Two-sided bounds on the ionization energies of pyrrolidine

Pyrrolidine, C₄H₉N, has the SMILES C1CCNC1, whose order numbers its heavy atoms. The conformer taken has these (x, y, z) in Å and their images under x → −x: C1 (0.78, −0.17, −0.94), C3 (−1.16, 0.13, 0.53), N4 (0, −0.37, 1.28), H on C1 (1.20, 0.57, −1.62), H on C1 (1.16, −1.15, −1.24), H on C3 (−2.07, −0.39, 0.85), H on C3 (−1.33, 1.21, 0.66), H on N4 (0, −0.04, 2.24). Ĥ is the Coulomb Hamiltonian of 8 electrons (32 more are frozen) in 8 orbitals: 7a″² 11a′² 8a″² 12a′² of Hartree–Fock (RHF) in cc-pVDZ, and the span of their 4 most occupied MP2 natural virtuals. Its rounded integrals define a finite-basis problem, not the continuum one. Energies are in eV, with totals counted from E(RHF) = −211.161 Eh. The Fock levels are 7a″ −12.96 (25% on H), 11a′ −12.72, 8a″ −12.37 (49% on H), 12a′ −9.95 (72% on N4), 9a″ 15.71, 13a′ 15.77, 10a″ 18.40 and 14a′ 24.06. Percentages are uncertified weights of orbitals on atoms (all H together) and, below, of vectors in excitations i → a of the RHF determinant (only the largest are listed).

ψ is the lowest of 900 ¹A′ states (in Cs). Bound the vertical ionization energies I₁ ≤ I₂ ≤ …, counted within each symmetry, to ²A′ and ²A″ states of C₄H₉N⁺ in the same orbitals, with trial spaces of up to n + 1 holes and n particles (1h, 2h1p, …) and sharp floors under higher levels. Bounds are rounded outwards. Widths are taken from the printed bounds; other table entries, intermediate steps and diagnostics use unrounded values.

As exceptions, the intervals for I + ε and comparisons between bounds come from the printed numbers. In the tables, the Ritz value θ₁ is an upper bound, and so is rounded up.

A converged Temple bound fixes ψ's energy at −0.6198. Counted from there, Ritz values θ_j are upper bounds on I_j. Let W be the Gram matrix of their residuals, with W₁₁ = σ₁². Let β_m be level m + 1, rounded down after an untimed diagonalization and proved by a Cholesky factorization, so that I_(m+1) ≥ β_m. If θ_m < β_m, the eigenvalues of the m×m matrix θ_j δ_jk − W_jk/√((β_m − θ_j)(β_m − θ_k)) are lower bounds on I₁ to I_m (Lehmann; Temple for m = 1).

²A′ has 1176 states, beginning with 97% 12a′ hole, 98% 11a′ hole, 79% 11a′ 12a′ → 13a′ and 83% 8a″ 12a′ → 9a″, and β₁ = 12.72, β₂ = 26.81 and β₃ = 27.95. The bare 12a′ hole has θ = 9.951 + 0.620, and 44% of its variance is from 2h1p terms; its largest part is 33% 12a′² → 14a′. At 2h1p, θ₁ = 9.956, θ₂ = 13.057, W₁₁ = 18.34, W₂₂ = 15.42 and |W₁₂| = 1.054. Temple gives I₁ ≥ 9.956 − 18.34/(12.72 − 9.956) ≈ 3.32. For m = 2 the diagonal is 9.956 − 18.34/16.854 = 8.87 and 13.057 − 15.42/13.753 = 11.94, and the coupling 1.054/√(16.854×13.753) = 0.0692, so I₁ ≥ 8.86 and I₂ ≥ 11.93.
space | size | ms | θ₁ | σ₁ | I₁ ≥ (m = 1) | I₁ ≥ (m = 2) | I₁ ≥ (m = 3) | I₂ without β₁
1h | 2 | 3 | 10.58 | 5.91 | −5.66 | 8.42 | – | [11.64, 13.34]
2h1p | 34 | 3 | 9.96 | 4.28 | 3.32 | 8.86 | −26.53 | [11.93, 13.06]
3h2p | 206 | 5 | 9.545 | 1.11 | 9.155 | 9.473 | 9.477 | [12.705, 12.731]
4h3p | 588 | 28 | 9.5286 | 0.376 | 9.4843 | 9.5204 | 9.5209 | [12.7195, 12.7269]
5h4p | 970 | 130 | 9.5270 | 0.0662 | 9.5255 | 9.5267 | 9.5267 | [12.7255, 12.7257]
At 1h, m = 2 is 7.5 times as tight as Temple. At 2h1p, m = 3 is 5.5 times looser than Temple.

²A″ has 1176 states, beginning with 97% 8a″ hole, 97% 7a″ hole, 87% 11a′ 12a′ → 9a″ and 57% 7a″ 12a′ → 13a′, and β₁ = 12.98, β₂ = 26.42 and β₃ = 27.24. The bare 8a″ hole has θ = 12.372 + 0.620, and 8.1% of its variance is from 2h1p terms; its largest part is 27% 8a″ 12a′² → 14a′². At 3h2p, Temple gives I₁ ≥ 12.299 − 0.8050²/(12.98 − 12.299) ≈ 11.34.
space | size | ms | θ₁ | σ₁ | I₁ ≥ (m = 1) | I₁ ≥ (m = 2) | I₁ ≥ (m = 3) | I₂ without β₁
1h | 2 | 3 | 13.00 | 5.33 | – | 10.81 | – | [11.78, 13.58]
2h1p | 34 | 3 | 12.89 | 5.10 | −275 | 10.92 | – | [11.89, 13.47]
3h2p | 206 | 5 | 12.299 | 0.805 | 11.347 | 12.252 | 12.255 | [12.967, 12.994]
4h3p | 588 | 28 | 12.295 | 0.636 | 11.704 | 12.266 | 12.267 | [12.976, 12.992]
5h4p | 970 | 120 | 12.2904 | 0.0527 | 12.2863 | 12.2901 | 12.2901 | [12.9885, 12.9887]
At 2h1p, m = 2 is 150 times as tight as Temple.

The best bounds, including those from β, compare with Koopmans' theorem (ε is the Fock level, as rounded) as follows, for the distinct tabulated levels enclosed to within 2 eV:
state | largest part | I | width/I | Koopmans' −ε | I + ε
1 ²A′ | 97% 12a′ hole | [9.5267, 9.5270] | 0.0031% | 9.95 | [−0.4233, −0.4230]
1 ²A″ | 97% 8a″ hole | [12.2901, 12.2904] | 0.0024% | 12.37 | [−0.0799, −0.0796]
2 ²A′ | 98% 11a′ hole | [12.7255, 12.7257] | 0.0016% | 12.72 | [0.0055, 0.0057]
2 ²A″ | 97% 7a″ hole | [12.9885, 12.9887] | 0.0015% | 12.96 | [0.0285, 0.0287]